A moment bootstrap for the Hubbard model on the dice lattice at n = 1

Spin-½ electrons move on an infinite two-dimensional lattice with sites A, B and C in each cell. Each cell's bonds, with the far end's cell offset in brackets, are A–B, B–A(1,0), C–A(1,0), B–A(0,1), C–A(0,1), C–A(1,1). Coordination numbers are 6 for A, and 3 for B and C.

  H = −Σ_bonds t T_ij + Σ_sites (U/2) q_i²,

with T_ij = Σ_σ (c†_iσ c_jσ + h.c.) and q_i = n_i − 1. Here t = 1 and U = 2. There is n = 1 electron per site, and e is the ground-state energy per site. Which families of operators raise the lower bound on e most?

Bounds on e are rounded outwards (lower ones down, upper ones up). Gaps and percentages come from the rounded bounds.

For any operators O_a, the matrix ⟨O_a† O_b⟩ is positive semidefinite. The expectation values (moments) of a ground state averaged over the symmetries of H, particle–hole included, obey this. So the least energy of all symmetric moments that do, and that have the given density, is a lower bound, which a sum of squares certifies. Sites are named by position, so B10 is site B of cell (1,0). The equations of motion
  [c↑(A11), H] = −[c↑(C00) + c↑(B01) + c↑(C01) + c↑(B10) + c↑(C10) + c↑(B11)] + 2(n↓(A11) − ½) c↑(A11),
  [c↑(B00), H] = −[c↑(A00) + c↑(A01) + c↑(A10)] + 2(n↓(B00) − ½) c↑(B00)
suggest which O to try.

Positive density matrices on single bonds, kept throughout, give e ≥ −3.5312. At that optimum the amplitudes g = ⟨c†_i↑ c_j↑⟩ around site A have Σg² = 6 × 0.4961² ≈ 1.477, above Pauli's limit ⟨n↑⟩(1 − ⟨n↑⟩) = 0.500 × 0.500 ≈ 0.250. Operators are taken from windows: those of radius 0 to 3, counted in bonds, around the site B00 hold 1, 4, 16 and 25 sites. Taking as O every c_i and c†_i in the largest window gives −1.4921. That optimum has Σg² = 6 × 0.191² ≈ 0.219. The site is empty, spin up, spin down or doubly occupied with probabilities 0.019, 0.481, 0.481 and 0.019, for which Cauchy–Schwarz allows 0.481(√0.019 + √0.019)² ≈ 0.037, so no state has these moments. Adding b_iσ = (2n_i,−σ − 1)c_iσ gives −1.2271. With windows of radius 0, 1, 2 and 3 this bound is −3.5312, −1.9531, −1.2677 and −1.2271.

Upper bounds come from trial states. Uncorrelated sites, filled at random so as to minimize just the on-site terms, have energy 0. A Hartree–Fock state (local spins up to 0.31, a net spin of 0.17 per site) gives e ≤ −1.0891. Separate strips holding 5/6 of the bonds, in matrix-product states of bond dimension 50, give e ≤ −0.9799. A gap is the distance from a lower bound to −1.0891, relative to the energy 1.0891 gained over the uncorrelated sites.

Each round now tries every remaining family and keeps the best. One-site operators fill the window of radius 3, and the others that of radius 2, which has 18 bonds. Here a pair i, j is a bond; l is two bonds from i; S is the spin. Adjoints and all spin components are included. The 4-site ρ is the density matrix of the sites B00 C00 A01 A10. A ground state also has ⟨[H, O]⟩ = 0, which is tried for number-conserving O of low degree whose equation needs no new moments. Each entry is the rise of the rounded lower bound, in percent of the distance 0.1380 from −1.2271 to the upper bound, and 0 stands for anything under 0.05.
family | new moments at first | round 1 | round 2 | round 3 | round 4 | round 5
{n_i, n_i², S_i, c†_i c_j} | 129 | 0 | 0 | 0 | 0.1 | 0.2
{c_i c_i, c_i c_j} | 47 | 0 | 0 | 0 | 0 | 0
q_i c_j | 71 | 2.3 | 4.6 | 0.4 | 0.1 | 0.1
S_i c_j | 88 | 19.4 | 9.8 | kept | kept | kept
c†_i c_j c_j | 71 | 0.2 | 0.4 | 0 | 0.1 | 0.1
S_i S_j | 40 | 0 | 0 | 0 | 0 | 0
S_i b_j | 88 | 3.0 | 7.8 | 1.7 | kept | kept
S_i c_l | 230 | 23.3 | kept | kept | kept | kept
4-site ρ | 156 | 0 | 0 | 0 | 0.1 | 0.1
⟨[H, O]⟩ = 0 | 0 | 0.3 | 0.4 | 0.1 | 0.4 | kept
Once S_i c_l is in, the gain from S_i b_j grows from 3.0% to 7.8%. Most of what S_i b_j offered in round 2 is also supplied by S_i c_j.

In the ladder each row adds to those above it. The last columns are some uncertified means at one optimum. Sums and limits use their unrounded values.
added | moments | largest matrix | seconds for this solve alone | lower bound | gap | q_i² on A | q_i² on B and C | T_ij | S_i·S_j | Σg² | its Cauchy–Schwarz limit
bonds only | 8 | 4 | <0.1 | −3.5312 | 224% | 0.438 | 0.438 | 1.985 | −0.422 | 1.477 | 0.246
c_i | 13 | 25 | <0.1 | −1.4921 | 37% | 0.038 | 0.038 | 0.765 | −0.721 | 0.219 | 0.037
b_i | 31 | 50 | <0.1 | −1.2271 | 13% | 0.391 | 0.191 | 0.742 | −0.313 | 0.207 | 0.238
S_i c_l | 261 | 146 | 0.8 | −1.1949 | 9.7% | 0.374 | 0.232 | 0.737 | −0.294 | 0.204 | 0.234
S_i c_j | 510 | 182 | 3 | −1.1814 | 8.5% | 0.413 | 0.251 | 0.743 | −0.085 | 0.207 | 0.242
S_i b_j | 852 | 218 | 6 | −1.1791 | 8.3% | 0.418 | 0.255 | 0.744 | −0.088 | 0.208 | 0.243
⟨[H, O]⟩ = 0 | 852 | 218 | 7 | −1.1785 | 8.2% | 0.418 | 0.253 | 0.743 | −0.087 | 0.207 | 0.243
{n_i, n_i², S_i, c†_i c_j} | 963 | 218 | 8 | −1.1782 | 8.2% | 0.418 | 0.255 | 0.744 | −0.083 | 0.207 | 0.243
all the others at once | 1646 | 290 | 19 | −1.1771 | 8.1% | 0.425 | 0.259 | 0.746 | −0.077 | 0.209 | 0.244
A spin with six neighbours has Σ_j S_i·S_j ≥ −2. In the row 'S_i c_l', site A holds a spin with probability 0.626, which allows −1.252, yet the sum is −1.762. The later rows respect this to 0.01 at that site.

From the bound −1.1782 after round 5, leaving out c_i costs 0.2799; b_i costs 0.1166; S_i c_l costs 0.0191; S_i c_j costs 0.0055; S_i b_j costs 0.0028; ⟨[H, O]⟩ = 0 costs 0.0008; {n_i, n_i², S_i, c†_i c_j} costs 0.0003.

The gap 0.0880 of the best bound splits among the terms of H by the difference of their uncertified means:
term | coefficient per site | mean in the bound | in the best trial state | part of the gap
q_i² on A | 1/3 | 0.4251 | 0.4716 | 0.0155
q_i² on B and C | 2/3 | 0.2593 | 0.3084 | 0.0327
T_ij | −2 | 0.7458 | 0.7260 | 0.0396
These approximate parts add up to 0.0878.

Result: −1.1771 ≤ e ≤ −1.0891, a gap of 8.1%.